The lowest ¹S level of H⁻, with all forces screened at κ = 0.01

Two electrons move in continuous space around a fixed nucleus of charge 1. In atomic units,
H = p₁²/2 + p₂²/2 − exp(−0.01r₁)/r₁ − exp(−0.01r₂)/r₂ + exp(−0.01r₁₂)/r₁₂.
The ¹S sector has L = 0, even parity and symmetry in the positions of 1 and 2. Its continuum starts at E∞, the screened 1s energy of H. Enclose its lowest level E₁, relative to the binding energy B₁ = E∞ − E₁, taking the bound on E₂ from a homotopy.

Bounds and the final range are rounded outwards (lower ends down, upper ends up), but Ritz values along the path to the nearest. Gaps, shortfalls and margins come from the printed numbers, unless stated otherwise.

The start. Dropping exp(−0.01r₁₂)/r₁₂ leaves H(0), two electrons in −exp(−0.01r)/r. Counting nodes in interval arithmetic gives −0.49007451 ≤ E∞ ≤ −0.49007450. Every other orbital lies above −0.12, and twice that exceeds E∞, so below E∞ one electron stays in 1s. Screening raises a level by between 0 and 0.01:
orbital | Coulomb | screened ≥ | Coulomb + 0.01
1s | −0.500000 | −0.490075 | −0.490000
2s | −0.125000 | −0.115294 | −0.115000
3s | −0.055556 | −0.046200 | −0.045556
4s | −0.031250 | −0.022357 | −0.021250
5s | −0.020000 | −0.011663 | −0.010000
6s | −0.013889 | −0.006177 | −0.003889
7s | −0.010204 | −0.003172 | −0.000204
Adding E∞, the lowest ¹S levels of H(0) are at least −0.98015 (1s²), −0.60537 (1s2s), −0.53628 (1s3s), −0.51244 (1s4s), −0.50174 (1s5s), −0.49626 (1s6s) and −0.49325 (1s7s).

The homotopy. H(t) = H(0) + t exp(−0.01r₁₂)/r₁₂ increases with t, so a lower bound on a level holds for all later t. Each step picks a t at which level j is still under the known bound ρ on level j + 1, and bounds level j by Temple's inequality, Eⱼ ≥ ⟨H⟩ − σ²/(ρ − ⟨H⟩), for a function of 99 terms with variance σ². It starts from H(0)'s level 7, and rounds each bound down:
t | known | ⟨H(t)⟩ | σ² | new
0.18 | E₇ ≥ −0.49325 | −0.493518 | 6.03e-8 | E₆ ≥ −0.49375
0.33 | E₆ ≥ −0.49375 | −0.494161 | 1.46e-7 | E₅ ≥ −0.49452
0.475 | E₅ ≥ −0.49452 | −0.495003 | 2.27e-7 | E₄ ≥ −0.49548
0.625 | E₄ ≥ −0.49548 | −0.495952 | 2.96e-7 | E₃ ≥ −0.49658
0.78 | E₃ ≥ −0.49658 | −0.497284 | 4.08e-7 | E₂ ≥ −0.49787
So the index falls from 7 to 2.

The lowest Ritz values along the path, in the homotopy's space of 99 terms, with – for those above E∞:
t | E₁ | E₂ | E₃ | E₄ | E₅
0 | −0.98015 | −0.60537 | −0.53627 | −0.51243 | −0.50174
0.25 | −0.83611 | −0.55690 | −0.51552 | −0.50166 | −0.49563
0.5 | −0.71104 | −0.52181 | −0.50096 | −0.49444 | −0.49181
0.75 | −0.60459 | −0.49917 | −0.49244 | −0.49070 | –
1 | −0.51780 | – | – | – | –

Temple and Lehmann. Take the bound on E₂ as ρ = −0.49787. No level lies between E₁ and ρ, so (H − E₁)(H + 0.49787) ≥ 0. Any ψ with ⟨H⟩ < −0.49787 and variance σ² then gives E₁ ≥ ⟨H⟩ − σ²/(−0.49787 − ⟨H⟩). Temple's bound uses the lowest Rayleigh–Ritz function, and Lehmann's the function that maximizes the right-hand side, among
ψ = P(Ω) exp(−r₁ − 0.68r₂) + P(Ω − 2) exp(−2.2r₁ − 2.2r₂) + (1 ↔ 2),
where each P(n) is any polynomial of degree n in r₁, r₂, r₁₂ (absent for n < 0). The table gives the Ritz upper bound, that function's variance, the two lower bounds, and the gap from Lehmann to Ritz.
Ω | terms | Ritz | σ² | Temple | Lehmann | gap/B₁ | seconds
0 | 1 | −0.450 | 0.153 | – | – | – | 0.01
1 | 4 | −0.51392 | 0.00427 | −0.78 | −0.71 | 7.1 | 0.02
2 | 11 | −0.51709 | 0.00203 | −0.63 | −0.541 | 0.86 | 0.04
3 | 23 | −0.51770 | 2.60e-4 | −0.531 | −0.5214 | 0.13 | 0.08
4 | 42 | −0.51778 | 6.07e-5 | −0.5209 | −0.51835 | 0.021 | 0.2
5 | 69 | −0.517798 | 1.18e-5 | −0.51840 | −0.517881 | 0.0030 | 0.6
6 | 106 | −0.517801 | 1.79e-6 | −0.517891 | −0.517812 | 4.0e-4 | 1
7 | 154 | −0.5178015 | 4.19e-7 | −0.517823 | −0.5178044 | 1.0e-4 | 3
Up to Ω = 0 the Ritz value exceeds −0.49787, so no lower bound is given. At Ω = 2, by the unrounded values, Lehmann gives up about 6.6e-4 in ⟨H⟩ to cut σ² from 0.00203 to 4.41e-4. Interval arithmetic certifies −0.5178044 ≤ E₁ ≤ −0.5178015, and the upper bound gives the scale B₁ ≈ 0.02773.

A certificate of 10 terms:
ψ = (1 − 0.149r₂ + 0.409r₁₂ + 0.176r₂² − 0.128r₁r₂ − 0.0811r₂r₁₂ + 0.103r₁r₁₂ − 0.033r₁₂² + 0.00915r₂r₁₂²) exp(−r₁ − 0.68r₂) + (−0.194r₁r₂) exp(−2.2r₁ − 2.2r₂) + (1 ↔ 2)
has ⟨H⟩ ≈ −0.51726 and σ² ≈ 1.27e-4. Subtracting 1.27e-4/0.01939 gives E₁ ≥ −0.5239, which is 0.22 B₁ short of the upper bound. Refitting without each term in turn, with unrounded coefficients, multiplies the shortfall by 160, 2.6, 60, 26, 16, 3.0, 8.0, 4.2, 3.6, 1.4.

Where the slack in E₁ is. By quadrature, each range of the larger distance holds these shares of the Ritz function's probability and variance:
max(r₁, r₂) | probability at Ω = 6 | σ² at Ω = 2 | σ² at Ω = 6
below 0.5 | < 0.1% | 20.1% | 43.7%
0.5 to 1 | 1.3% | 40.4% | 17.6%
1 to 4 | 59.3% | 31.4% | 15.7%
4 to 10 | 37.0% | 7.1% | 13.8%
above 10 | 2.4% | 1.0% | 9.2%

What the starting level buys:
start at t = 0 | steps in t | E₂ ≥ | margin over E₁'s upper bound, in B₁
E₂ ≥ −0.60537 | none | −0.60537 | too low
E₃ ≥ −0.53628 | 0.375 | −0.53971 | too low
E₄ ≥ −0.51244 | 0.28, 0.555 | −0.5169 | 0.033
E₅ ≥ −0.50174 | 0.23, 0.445, 0.665 | −0.50647 | 0.41
E₆ ≥ −0.49626 | 0.2, 0.38, 0.55, 0.735 | −0.501 | 0.61
E₇ ≥ −0.49325 | 0.18, 0.33, 0.475, 0.625, 0.78 | −0.49787 | 0.72

What follows. One unit of energy is about 27.211 eV, and the approximate values come from the lower ends. The last 2 columns show how far each lower bound falls short of the best upper one, divided by that level's scale.
k | Bₖ | ≈ Bₖ in eV | H(0) | Lehmann
1 | 0.0277269 to 0.0277299 | 0.754 | 17 | 1.0e-4
Any second ¹S level is bound by at most 0.0078.